²⁰F in the d5/2–s1/2–d3/2 shell model with a contact force

²⁰F is modelled as one proton and three neutrons outside an inert ¹⁶O core, in the finite basis of the orbits 0d5/2, 1s1/2 and 0d3/2 at ε = 0, 0.9 and 5.1 MeV. They interact only through the contact force −C b³ δ(r₁ − r₂), for oscillator orbitals of length b, with C = 80 MeV. Bound the ground-state energy E, the lowest of 394 levels.

Bounds are rounded outwards (lower ones down, upper ones up). Gaps come from the printed numbers.

Diagonal elements of the interaction V, in MeV:
d5/2–d5/2, J = 0…5: −4.00, −2.17, −0.91, −1.22, −0.38, −1.90
d5/2–s1/2, J = 2, 3: −0.63, −1.59 (T = 0) and −0.95, 0 (T = 1)
d5/2–d3/2, J = 1…4: −4.80, −1.90, −0.99, −1.90 (T = 0) and 0, −0.46, 0, −1.52 (T = 1)
s1/2–s1/2, J = 0, 1: −3.25, −3.25
s1/2–d3/2, J = 1, 2: −1.59, −0.95 (T = 0) and 0, −0.63 (T = 1)
d3/2–d3/2, J = 0…3: −2.67, −1.60, −0.53, −1.60
Between J = 0 pairs in d5/2, s1/2, d3/2, V ≈ [−4.00, −1.37, −3.27; −1.37, −3.25, −1.12; −3.27, −1.12, −2.67].

Average over all determinants of protons (d5/2)¹, neutrons (d5/2)³. Pair counts times means of the unrounded V, isospin 0 then 1, are 1.75·(−1.7143) + 4.25·(−0.8000) for d5/2–d5/2. With Σε = 0, this centroid gives E ≤ −6.40.

H is the sum over 6 pairs of V + (ε₁ + ε₂)/3, whose lowest eigenvalues, with their (J, T), are at least −6.461 (0, 1), −6.297 (1, 0), −2.552 (3, 0) and −2.140 (2, 1). So E ≥ 6·(−6.461) ≥ −38.77. By Yang's bound one pair state holds at most 4·22/(2·24) = 11/6 pairs, so filling the multiplets gives E ≥ (11/2)·(−6.461) + (1/2)·(−6.297) ≥ −38.69.

Minimizing ⟨H⟩ over two-body density matrices that obey necessary conditions gives a lower bound. Coupled to good angular momentum, the matrix has 63 entries, with ⟨T²⟩ ≥ 2. D, Q and G require ⟨O†O⟩ ≥ 0 for O = aa, a†a† and a†a, and T1 and T2 require ⟨O†O + OO†⟩ ≥ 0 for a†a†a† and a†a†a, in blocks labelled by the rank and isospin of O. Where a row's optimum clearly violates a block not yet imposed, one is named. The last row gives up isospin averaging, to fix exactly Z = 1 valence proton.
conditions | blocks, largest size | E ≥ | gap | violated eigenvalue | time
D | 10, 5 | −38.77 | 478% | G(1, 0): −0.43 | 30 ms
DQ | 20, 5 | −38.77 | 478% | G(1, 0): −0.43 | 40 ms
DG | 22, 8 | −19.52 | 134% | T2(3/2, 1/2): −0.040 | 60 ms
DQG | 32, 8 | −19.52 | 134% | T2(3/2, 1/2): −0.040 | 80 ms
+T1 | 45, 22 | −19.52 | 134% | T2(3/2, 1/2): −0.040 | 0.1 s
+T2 | 60, 66 | −18.72 | 120% | – | 0.8 s
+sharp Z | 64, 130 | −15.50 | 63% | – | 19 s
From above, Hartree–Fock (90 ms) gives −9.18 and diagonalization (394 states, 10 ms) gives −12.00. So −15.50 ≤ E ≤ −12.00 MeV, with the lower bound from the +sharp Z row, whose own certificate isn't printed. Gaps to that upper bound are shares of 5.60 MeV, the trial state's gain below the centroid.

In the trial state, the DQG certificate's squares make up its gap of 7.52 MeV (G 82%, D 18%). Of its 12 G blocks, these matter most. Listed, from unrounded values, are the lowest eigenvalue at the DQ optimum, the MeV lost if the block is dropped, its squares' value in the trial state, and the main transitions in its leading square.
block | eigenvalue | loss | value | transitions
(1, 0) | −0.43 | 6.1 | 3.91 | 49% d3/2→d5/2, 18% d3/2→d3/2, 16% s1/2→s1/2
(3, 0) | −0.43 | 1.8 | 1.49 | 42% d5/2→d5/2, 30% d3/2→d3/2, 23% d3/2→d5/2
(2, 0) | −0.38 | 1.8 | 0.63 | 48% d3/2→s1/2, 25% s1/2→d5/2, 16% d5/2→s1/2
(5, 0) | −0.43 | 0.0096 | 0.12 | 100% d5/2→d5/2

The orbits' occupations (uncertified), and the number of pairs in the fullest J = 0 isotriplet, with I the total spin:
optimum | d5/2 | s1/2 | d3/2 | pairs | ⟨I²⟩
DQ | 2.57 | 0.69 | 0.74 | 6.00 | −51.6
DQG | 2.84 | 0.76 | 0.40 | 1.66 | 0.02
+T1 | 2.84 | 0.76 | 0.40 | 1.66 | 0.02
+T2 | 2.74 | 0.84 | 0.42 | 1.55 | 0.2
Hartree–Fock | 3.39 | 0.48 | 0.14 | 0.36 | 15.8
diagonalization | 3.49 | 0.23 | 0.28 | 0.81 | 20.0

Neighbouring nuclei, with the same H, have these two lower bounds and upper bound:
nucleus | DQG | +T2, proton number fixed exactly | E ≤
¹⁸F | −5.52 | −5.52 | −5.51
¹⁹F | −12.73 | −11.35 | −10.31
²⁰F | −19.52 | −15.50 | −12.00
²¹F | −24.73 | −19.22 | −17.79
²²F | −29.96 | −22.73 | −19.15
Removing a neutron from ²⁰F changes E by 0.65 to 5.19 MeV. E(¹⁹F) + E(²¹F) − 2E(²⁰F) is between −6.57 and 2.90, which leaves its sign open.